Dicke model of 10 + 50 qubits with a direct dipole coupling

Qubits with Pauli matrices X, Y, Z form groups of N = 10 and 50, and Σₛ sums over group s. They couple to an untruncated mode through q = a + a† and yₛ = ΣₛXᵢ/√Nₛ. In units of a's quantum,
H = a†a + 0.25Σ₁Zᵢ + 0.75Σ₂Zᵢ + 0.6qy₁ + 0.5qy₂ − 0.25y₁².
Enclose the ground energy E over all spin sectors, and ⟨q²⟩.

Bounds are rounded outwards (lower ones down, upper ones up), and product states' energies are rounded up. Gaps come from the printed numbers.

With |A|² = A†A, a†a = |a − a†|²/4 + q²/4 − 1/2, so the commuting coordinates x = (q, y₁, y₂) have the potential xᵀKx/4, with K = [1, 1.2, 1; 1.2, −1, 0; 1, 0, 0]. The qubits' splittings are Δ = 0.5, 1.5. If each group were an oscillator (Holstein–Primakoff), the squared frequencies would be the eigenvalues of diag(1, 0.5, 1.5)(K + diag(0, 0.5, 1.5)), so z³ − 3z² − 0.7825z + 1.8075 = 0 and z ≈ −0.800, 0.737, 3.06. A negative root means that ⟨X⟩ = 0 is unstable at large N, so there is no estimate. A product state with ⟨X⟩ = 0.992, 0.604, and each mode in its best Gaussian state, gives E ≤ −48.8081. Ritz's method on 5456 permutation-symmetric states about it gives E ≤ −48.8720, a gain of C ≈ 0.0639.

From below, subtract |A|²/4 for one operator A on each mode and each qubit, as if the ground state were a Gaussian in x.
For a: A = (a − a†) + 0.898q + 1.621y₁ + 0.497y₂. Its commutator leaves (0.898 − 1)/2 = −0.051.
For a qubit of group 1: A = −icY + 2.017(X − y₁/√10) + (0.065q + 0.21y₁ − 0.028y₂)/√10. Its own X has the weight 2.017 + (0.21 − 2.017)/10 = 1.8363, so c = 0.5/1.8363 ≈ 0.27229 makes the commutator supply 0.25Z. In the sum over the group, Σ(X − y/√N)² = N − y² and its cross terms cancel, so the group costs 10(c² + 2.017²)/4 ≤ 10.3561.
For a qubit of group 2: A = −icY + 1.374(X − y₂/√50) + (0.433q − 0.625y₁ + 1.279y₂)/√50. Its own X has the weight 1.374 + (1.279 − 1.374)/50 = 1.3721, so c = 1.5/1.3721 ≈ 1.093215, and the cost is 50(c² + 1.374²)/4 ≤ 38.5375.
Let W's rows be the linear forms in x that end each A. What is left of K is
K + diag(0, 2.017², 1.374²) − WᵀW = [0.001882, 0.001317, 0.001707; 0.001317, 0.005923, −0.000382; 0.001707, −0.000382, 0.004242].
That is positive semidefinite, with the nonzero pivots 0.0019, 0.0050, 0.0022, so E ≥ −0.051 − 10.3561 − 38.5375 = −48.9446.

With more digits, and with parts of W left out:
restriction | lower bound | gap/C | time
no x in the mode's A (adiabatic) | −49.309 | 6.8 | 20 ms
W diagonal | −49.939 | 17 | 10 ms
no q in the qubits' A | −49.029 | 2.5 | 10 ms
no y in the mode's A | −49.305 | 6.8 | 10 ms
no restriction | −48.9276 | 0.87 | 10 ms

Re-optimized squares give H + 0.01q² ≥ −48.3107 and H − 0.01q² ≥ −49.6234. Subtracting E ≤ −48.872 and dividing shows 56.13 ≤ ⟨q²⟩ ≤ 75.14 in the ground state, where a's vacuum has 1.

With one thing changed, and C taken afresh in each row:
change | product state's ⟨X⟩ | its energy | oscillator estimate | E | gap/C
mode–qubit couplings × 0.25 | 0.864, 0.02 | −40.863 | unstable | [−40.942, −40.883] | 3.0
× 0.5 | 0.927, 0.099 | −41.548 | unstable | [−41.639, −41.583] | 1.6
× 0.75 | 0.973, 0.292 | −43.483 | unstable | [−43.592, −43.544] | 0.79
× 1.5 | 0.999, 0.908 | −76.972 | unstable | [−77.068, −76.996] | 3.0
× 2 | 1, 0.97 | −125.117 | unstable | [−125.219, −125.162] | 1.3
each N × 4 | 0.992, 0.604 | −195.220 | unstable | [−195.338, −195.284] | 0.84
each N × 20 | 0.992, 0.604 | −976.087 | unstable | [−976.206, −976.153] | 0.80